Local energies for the quantum dimer model on a graph of eight sites and 13 bonds

The bonds ⟨ij⟩ are 1–2, 1–3, 2–3, 2–4, 3–4, 3–5, 4–5, 4–6, 5–6, 5–7, 5–8, 6–8, 7–8. The states are the coverings of all sites by disjoint bonds. Each way of re-pairing two dimers has amplitude −t, and adds v to the energy of the covering that allows it. Enclose the lowest eigenvalue E₀ for
  (a) t = 1; v = 2
  (b) t = 3; v = 5

Bounds are rounded outwards (lower ones down, upper ones up). Percentages come from the rounded numbers as printed.

(a) No off-diagonal element is positive, so by Perron–Frobenius some ground state is nonnegative and has every symmetry. The amplitudes are ψ₁ on [1–2 3–4 5–6 7–8], ψ₂ on [1–2 3–4 5–7 6–8], ψ₃ on [1–2 3–5 4–6 7–8], ψ₄ on [1–3 2–4 5–6 7–8], ψ₅ on [1–3 2–4 5–7 6–8]. On the amplitudes, H acts as
  (Hψ)₁ = 6ψ₁ − ψ₂ − ψ₃ − ψ₄
  (Hψ)₂ = −ψ₁ + 4ψ₂ − ψ₅
  (Hψ)₃ = −ψ₁ + 2ψ₃
  (Hψ)₄ = −ψ₁ + 4ψ₄ − ψ₅
  (Hψ)₅ = −ψ₂ − ψ₄ + 4ψ₅
The row sums are 3, 2, 1, 2, 2, so E₀ ≥ 1 (Gershgorin).

For any positive ψ, the lowest level is a weighted average of the entry-by-entry ratios Hψ/ψ, as the overlap of ψ with that nonnegative ground state shows. So the least ratio is a lower bound (Barta), while ⟨H⟩ is an upper bound. ψ = (1, 1, 2, 1, 1) gives Hψ = (2, 2, 3, 2, 2), with ratios 2, 2, 1.5, 2, 2. The least gives E₀ ≥ 3/2 = 1.5, and ⟨H⟩ = (2 + 2 + 6 + 2 + 2)/(1 + 1 + 4 + 1 + 1) = 7/4 = 1.75.

ψ = (4, 3, 11, 3, 3) gives Hψ = (7, 5, 18, 5, 6), with ratios of about 1.75, 1.67, 1.64, 1.67, 2. The least gives E₀ ≥ 18/11 ≥ 1.6363, and ⟨H⟩ = (28 + 15 + 198 + 15 + 18)/(16 + 9 + 121 + 9 + 9) = 137/82 ≤ 1.6708.

ψ = (22, 15, 65, 15, 13) gives Hψ = (37, 25, 108, 25, 22), with ratios of about 1.68, 1.67, 1.66, 1.67, 1.69. The least gives E₀ ≥ 108/65 ≥ 1.6615, and ⟨H⟩ = (814 + 375 + 7020 + 375 + 286)/(484 + 225 + 4225 + 225 + 169) = 4435/2664 ≤ 1.6648.

Hence 1.6615 ≤ E₀ ≤ 1.6648, a gap of 0.98% of the trial energy's depth below the best unsymmetrized configuration (at 2). Numerically (uncertified) E₀ ≈ 1.66475, so the lower bound has 98% of the slack.

(b) Now
  (Hψ)₁ = 15ψ₁ − 3ψ₂ − 3ψ₃ − 3ψ₄
  (Hψ)₂ = −3ψ₁ + 10ψ₂ − 3ψ₅
  (Hψ)₃ = −3ψ₁ + 5ψ₃
  (Hψ)₄ = −3ψ₁ + 10ψ₄ − 3ψ₅
  (Hψ)₅ = −3ψ₂ − 3ψ₄ + 10ψ₅
The row sums are 6, 4, 2, 4, 4, so E₀ ≥ 2.

ψ = (3, 3, 5, 3, 3) gives Hψ = (12, 12, 16, 12, 12), with ratios 4, 4, 3.2, 4, 4. The least gives E₀ ≥ 16/5 = 3.2, and ⟨H⟩ = (36 + 36 + 80 + 36 + 36)/(9 + 9 + 25 + 9 + 9) = 224/61 ≤ 3.6722.

ψ = (7, 6, 14, 6, 6) gives Hψ = (27, 21, 49, 21, 24), with ratios of about 3.86, 3.5, 3.5, 3.5, 4. The least gives E₀ ≥ 7/2 = 3.5, and ⟨H⟩ = (189 + 126 + 686 + 126 + 144)/(49 + 36 + 196 + 36 + 36) = 1271/353 ≤ 3.6006.

ψ = (26, 22, 55, 22, 21) gives Hψ = (93, 79, 197, 79, 78), with ratios of about 3.58, 3.59, 3.58, 3.59, 3.71. The least gives E₀ ≥ 93/26 ≥ 3.5769, and ⟨H⟩ = (2418 + 1738 + 10835 + 1738 + 1638)/(676 + 484 + 3025 + 484 + 441) ≤ 3.5944.

Hence 3.5769 ≤ E₀ ≤ 3.5944, a gap of 1.2% of the trial energy's depth below the best unsymmetrized configuration (at 5). Numerically E₀ ≈ 3.5939, so the lower bound has 97% of the slack.